A one-dimensional cluster ABCD with contact forces

The real line holds one particle A of mass 2, one particle B of mass 1, one particle C of mass 2 and one particle D of mass 2. H = Σpᵢ²/2mᵢ + Σgᵢⱼδ(xᵢ − xⱼ) over six pairs (ħ = 1), where g(AB) = −1, g(AC) = −1, g(AD) = 2, g(BC) = 1, g(BD) = 0 and g(CD) = −1. Is ABCD stable, and where is the bottom E of its spectrum?

Decimal bounds are rounded outwards (lower ones down, upper ones up). Percentages come from the printed bounds.

A pair of reduced mass μ has the cusp exp(−κ|x|), with κ = −μg: κ(AB) = 1 × 2/3 = 2/3, κ(AC) = 1 × 1 = 1, κ(AD) = −2 × 1 = −2, κ(BC) = −1 × 2/3 = −2/3, κ(BD) = 0 × 2/3 = 0 and κ(CD) = 1 × 1 = 1. So AB is bound at −½ × 2/3 × 1 = −1/3, AC is bound at −½ × 1 × 1 = −1/2 and CD is bound at −½ × 1 × 1 = −1/2.

Hall–Post: the internal kinetic energy is the sum of the pairs' relative ones with weights (mᵢ + mⱼ)/7, and each weight divides that pair's energy. Dropping the AD and BC repulsion leaves E ≥ −(1/3)/(3/7) − (1/2)/(4/7) − (1/2)/(4/7) = −91/36 ≥ −2.5278.

Barta: E is at least the least Hψ/ψ of any positive ψ. The product ψ of the six cusps cancels every δ, and decays in each gap at the rate a = Σκ of the pairs spanning it. With vᵢ = −∂ᵢ ln ψ/mᵢ, the twelve orderings up to reflection have
ordering | a | v | Hψ/ψ = −Σ½mv²
ABCD | −1/3, −5/3, −1 | 1/6, 4/3, −1/3, −1/2 | −23/18
ABDC | −1/3, −5/3, 4/3 | 1/6, 4/3, −3/2, 2/3 | −65/18
ACBD | −1/3, −1, −1 | 1/6, 1/3, 0, −1/2 | −7/18
ACDB | −1/3, −1, 0 | 1/6, 1/3, −1/2, 0 | −7/18
ADBC | −1/3, 8/3, 4/3 | 1/6, −3/2, 4/3, 2/3 | −65/18
ADCB | −1/3, 8/3, 0 | 1/6, −3/2, 4/3, 0 | −73/18
BACD | 0, −5/3, −1 | 0, 5/6, −1/3, −1/2 | −19/18
BADC | 0, −5/3, 4/3 | 0, 5/6, −3/2, 2/3 | −61/18
BCAD | 0, 8/3, −1 | 0, −4/3, 11/6, −1/2 | −97/18
BDAC | 0, −1, 4/3 | 0, 1/2, −7/6, 2/3 | −37/18
CABD | 4/3, −1, −1 | −2/3, 7/6, 0, −1/2 | −37/18
CBAD | 4/3, 8/3, −1 | −2/3, −4/3, 11/6, −1/2 | −89/18
The least value, in BCAD, proves E ≥ −97/18 ≥ −5.3889. The rate between AB and CD is −5/3, so ψ is not normalizable and is no trial state.

The v need not be a gradient. Squaring ∂ᵢ + mᵢvᵢ proves E ≥ −max Σ½mv² whenever the separation speeds of two neighbours, before and after their exchange, add up to at least −2g: 2 for AB, 2 for AC, −4 for AD, −2 for BC, 0 for BD and 2 for CD. The optimum rounds to this, with v reversed and negated in mirror images.
ordering | v | Σ½mv²
ABCD | −0.5, 0.99, −0.44, 0.43 | 1.11855
ABDC | −0.41, 0.81, −0.56, 0.57 | 1.13465
ACBD | −0.77, 0.41, 0.03, 0.36 | 0.89105
ACDB | −0.75, −0.05, 0.58, 0.43 | 0.99385
ADBC | 0.18, −0.66, 0.87, 0.06 | 0.85005
ADCB | 0.09, −0.76, 0.66, 0.03 | 1.02175
BACD | −0.91, −0.4, 0.1, 0.74 | 1.13165
BADC | −0.52, 0.26, −0.68, 0.68 | 1.1276
BCAD | 0, −0.75, 0.75, 0 | 1.125
BDAC | −0.32, 0.24, −0.72, 0.63 | 1.0241
CABD | −0.76, 0.14, 0.64, 0.29 | 0.8861
CBAD | −0.09, −0.91, 0.69, −0.13 | 0.91515
In BCAD, for instance, BC has −0.75 − 0.82 = −1.57 with CBAD, CA has 1.5 + 0.5 = 2 with BACD and AD has −0.75 − 0.85 = −1.6 with BCDA. Hence E ≥ −1.13465.

For an upper bound, let the rate in a gap depend freely on the two groups that it separates: a = 0.68 for A–BCD, 0.67 for B–ACD, 1 for C–ABD, 0.99 for D–ABC, 0.01 for AB–CD, 1.2 for AC–BD and 2.6 for AD–BC.
ordering | probability, rounded to sum to 1 | v | Σ½mv² | contacts Σga
ABCD | 0.2463 | −0.34, 0.67, −0.49, 0.495 | 0.8252 | −0.68 + 0.01 − 0.99 = −1.66
ABDC | 0.2438 | −0.34, 0.67, −0.495, 0.5 | 0.8351 | −0.68 − 1 = −1.68
ACBD | 0.0020 | −0.34, −0.26, 0.21, 0.495 | 0.4503 | −0.68 + 1.2 = 0.52
ACDB | 0.0030 | −0.34, −0.26, 0.265, 0.67 | 0.4779 | −0.68 − 1.2 = −1.88
ADBC | 0.0009 | −0.34, −0.96, 1.6, 0.5 | 2.567 | 1.36 + 1 = 2.36
ADCB | 0.0014 | −0.34, −0.96, 0.965, 0.67 | 2.193 | 1.36 − 2.6 + 0.67 = −0.57
BACD | 0.2500 | −0.67, 0.33, −0.49, 0.495 | 0.8185 | −0.67 − 0.01 − 0.99 = −1.67
BADC | 0.2475 | −0.67, 0.33, −0.495, 0.5 | 0.8284 | −0.67 + 0.02 − 1 = −1.65
BCAD | 0.0010 | −0.67, −0.965, 0.805, 0.495 | 2.049 | 0.67 − 2.6 + 1.98 = 0.05
BDAC | 0.0021 | −0.67, −0.265, 0.1, 0.5 | 0.5547 | 2.4 − 1 = 1.4
CABD | 0.0014 | −0.5, −0.1, 0.21, 0.495 | 0.5271 | −1 − 1.2 = −2.2
CBAD | 0.0006 | −0.5, −1.6, 0.805, 0.495 | 2.423 | 1 − 2.6 + 1.98 = 0.38
The unrounded entries give E ≤ −0.8176, and sums of 3, 8 and 24 such functions give −0.8324, −0.8325 and −0.8327 (0.71 s).

Against E ≤ −5/6, the energy of separated fragments, relative gaps are 203% for Hall–Post, 547% for Barta and 35% for the unrounded v, whose bound is −1.1272 (30 ms). Dropping the AD repulsion lowers that to −1.235. Dropping the BC repulsion lowers that to −1.205.

The same bound on the fragments gives thresholds of at least −0.8889 for B + ACD, −5/6 for AB + CD, at least −0.7006 for D + ABC, at least −0.5001 for A + BCD, −1/2 for AC + BD, at least −0.3334 for C + ABD and 0 for AD + BC. The upper bound is not below the value for B + ACD, so stability is left open.